Is there a complete gap above band 3 of a simple cubic lattice with space group Pm3̄m?

An atom in the infinite continuum has H = −∇² + V with

V = 0.8 [cos(x + y) + cos(x − y) + cyclic] − 3 cos x cos y cos z.

Lengths are in units of a/2π and energies of (2πħ/a)²/2m, for a cube of side a. Reciprocal vectors G = (h, j, l) have integer entries, and |G|² = h² + j² + l². Bound Δ = min E₄(k) − max E₃(k), over the whole Brillouin zone of the primitive cell. “+ cyclic” adds the two images, under x → y → z → x, of all the terms before it in its sum.

Bounds are rounded outwards (lower ones down, upper ones up), and squared distances are rounded up. Percentages and bounds on Δ come from the printed numbers, unless marked “before rounding” or “by slope”.

Term by term V ≥ −(0.8×6 + 3×1) = −7.8, and subdividing the cell proves V ≥ v = −4.61. Treated as separate oscillators (uncertified), the wells give Δ ≈ 2.5.

well at (in units of π) | per primitive cell | V | curvatures κ | quanta √(2κ) | lowest level
(0, 1, 1) | 3 | −4.60 | 3.00, 3.00, 6.20 | 2.45, 2.45, 3.52 | −0.39

Symmetry and time reversal leave 1/48 of the zone, a tetrahedron with corners Γ = (0, 0, 0), X = (1/2, 0, 0), M = (1/2, 1/2, 0) and R = (1/2, 1/2, 1/2), where |k|² ≤ 3/4. Plane waves up to a cutoff give upper bounds. On the rest H(k) ≥ d(G) = (|G| − |k|max)² − 4.61. If every d exceeds 0.6, subtracting Σ V|G⟩⟨G|V/(d − 0.6) over them (Schur) gives a lower matrix, whose levels below 0.6 are lower bounds at every k. Where a coarse search puts the edges, the two matrices give:

G² up to | waves | least d | E₃ at X | E₄ at M
3 | 27 | (√4 − 0.866)² − 4.61 ≈ −3.3 | ≤ −0.40, no lower bound | ≤ 0.51, no lower bound
6 | 81 | (√8 − 0.866)² − 4.61 ≈ −0.8 | ≤ −0.83, no lower bound | ≤ 0.32, no lower bound
10 | 147 | (√11 − 0.866)² − 4.61 ≈ 1.4 | [−1.00, −0.88] | [0.01, 0.25]
16 | 257 | (√17 − 0.866)² − 4.61 ≈ 6.0 | [−0.8998, −0.8954] | [0.2284, 0.2325]
22 | 461 | (√24 − 0.866)² − 4.61 ≈ 11.7 | [−0.89696, −0.89686] | [0.23050, 0.23057]

With 461 waves, the symmetry points and corners show that Δ ≤ 0.24 + 0.9 = 1.14:

k | levels for V = 0 | lower bands, roughly | E₃ | E₄
Γ | 0, 1 (×6) | −1.1, −0.9 | [−0.91, −0.90] | [0.46, 0.47]
X | 1/4 (×2), 5/4 (×8) | −1.1, −1.0 | [−0.90, −0.89] | [0.46, 0.47]
M | 1/2 (×4) | −1.0, −1.0 | [−0.99, −0.98] | [0.23, 0.24]
R | 3/4 (×8) | −1.0, −1.0 | [−0.98, −0.97] | [0.26, 0.27]

In between, use that H(k) − |k|² is affine in k. Cut the domain into eight cells and freeze the three lowest states of each centre. Their top Ritz value is at least E₃ and convex in k, so the corners prove E₃ ≤ −0.82:

corners (worst 6 cells) | top Ritz value there
(1/4, 1/4, 0), X, (1/2, 1/4, 0), (1/4, 1/4, 1/4) | −0.89, −0.82, −0.89, −0.87
(1/4, 0, 0), X, (1/4, 1/4, 0), (1/4, 1/4, 1/4) | −0.86, −0.83, −0.89, −0.87
Γ, (1/4, 0, 0), (1/4, 1/4, 0), (1/4, 1/4, 1/4) | −0.83, −0.86, −0.89, −0.87
(3/8, 1/8, 1/8), X, (1/2, 1/4, 0), (1/2, 1/4, 1/4) | −0.89, −0.85, −0.89, −0.90
(1/4, 1/4, 0), (1/2, 1/4, 0), M, (1/4, 1/4, 1/4) | −0.89, −0.89, −0.91, −0.86
(1/4, 1/4, 1/4), (1/2, 1/4, 0), M, (1/2, 1/4, 1/4) | −0.87, −0.89, −0.91, −0.90

For E₄, cut the domain afresh, and in each cell add to the lower matrix a large multiple of the projector on the centre's three lowest states. That has rank three, so the least eigenvalue μ is still at most E₄. For any point c, μ − |k − c|² is concave in k, so its least value at the corners bounds the whole cell. With rounded entries this gives E₄ ≥ 0.18:

corners (worst 6 cells) | μ there | c | squared distance to c | least difference
(1/4, 1/4, 1/4), (1/2, 1/4, 0), M, (1/2, 1/4, 1/4) | 0.32, 0.31, 0.19, 0.31 | (0.46, 0.46, 0.04) | 0.14, 0.05, 0.01, 0.09 | 0.18
(1/4, 1/4, 1/4), (1/2, 1/4, 1/4), (1/2, 1/2, 1/4), R | 0.32, 0.30, 0.22, 0.21 | (0.48, 0.48, 0.39) | 0.13, 0.08, 0.03, 0.02 | 0.19
(1/4, 1/4, 1/4), (1/2, 1/4, 1/4), M, (1/2, 1/2, 1/4) | 0.32, 0.31, 0.21, 0.22 | (0.48, 0.48, 0.11) | 0.13, 0.08, 0.02, 0.03 | 0.19
(1/4, 1/4, 0), (1/2, 1/4, 0), M, (3/8, 3/8, 1/8) | 0.35, 0.30, 0.20, 0.27 | M | 0.13, 0.07, 0, 0.05 | 0.20
(1/4, 1/4, 0), (1/2, 1/4, 0), (3/8, 3/8, 1/8), (1/4, 1/4, 1/4) | 0.36, 0.29, 0.27, 0.33 | (0.41, 0.34, 0.09) | 0.05, 0.03, 0.01, 0.06 | 0.26
(1/4, 1/4, 0), X, (1/2, 1/4, 0), (1/4, 1/4, 1/4) | 0.35, 0.44, 0.30, 0.32 | (0.4, 0.25, 0.1) | 0.04, 0.09, 0.02, 0.05 | 0.27

Conversely, E₃ ≥ −0.89696 at X and E₄ ≤ 0.23057 at M, so Δ ≤ 1.12753. The slack is the distance to that, as a share of its size. Now bisect the worst cell repeatedly, each half keeping its parent's bound if that is better. Here the corner values and distances aren't rounded. For comparison, the last column uses only that √(E + 4.61) has slope at most 1 in k, with at least as many cells.

cells | max E₃ ≤ | min E₄ ≥ | Δ ≥ | slack | time | Δ ≥, by slope
1 + 1 | −0.65 | −0.01 | 0.64 | 43% | 0.2 s | −2.62
8 + 8 | −0.82 | 0.19 | 1.01 | 10% | 1.6 s | −0.76
40 + 40 | −0.884 | 0.229 | 1.113 | 1.3% | 7.3 s | 0.01
200 + 40 | −0.8965 | 0.2296 | 1.1261 | 0.13% | 14 s | 0.50

So 1.1261 ≤ Δ ≤ 1.12753, and the gap is complete. Before rounding, the cutoff's uncertainty in the two levels behind the upper bound makes up 11% of this interval. Discarding the cells whose bounds rule them out puts the minimum within 0.26 of M, up to symmetry. The oscillator estimate is about 2.2 times the gap.

The same proof at other depths gives:

V scaled by | max E₃ | min E₄ | Δ
0.25 | [0.81, 0.82] | [0.55, 0.56] | [−0.27, −0.25]
0.5 | [0.30, 0.32] | [0.53, 0.54] | [0.21, 0.24]
0.75 | [−0.27, −0.26] | [0.42, 0.43] | [0.68, 0.70]
1 | [−0.89696, −0.8965] | [0.2296, 0.23057] | [1.1261, 1.12753]

The gap opens between 0.25 and 0.5 times this depth.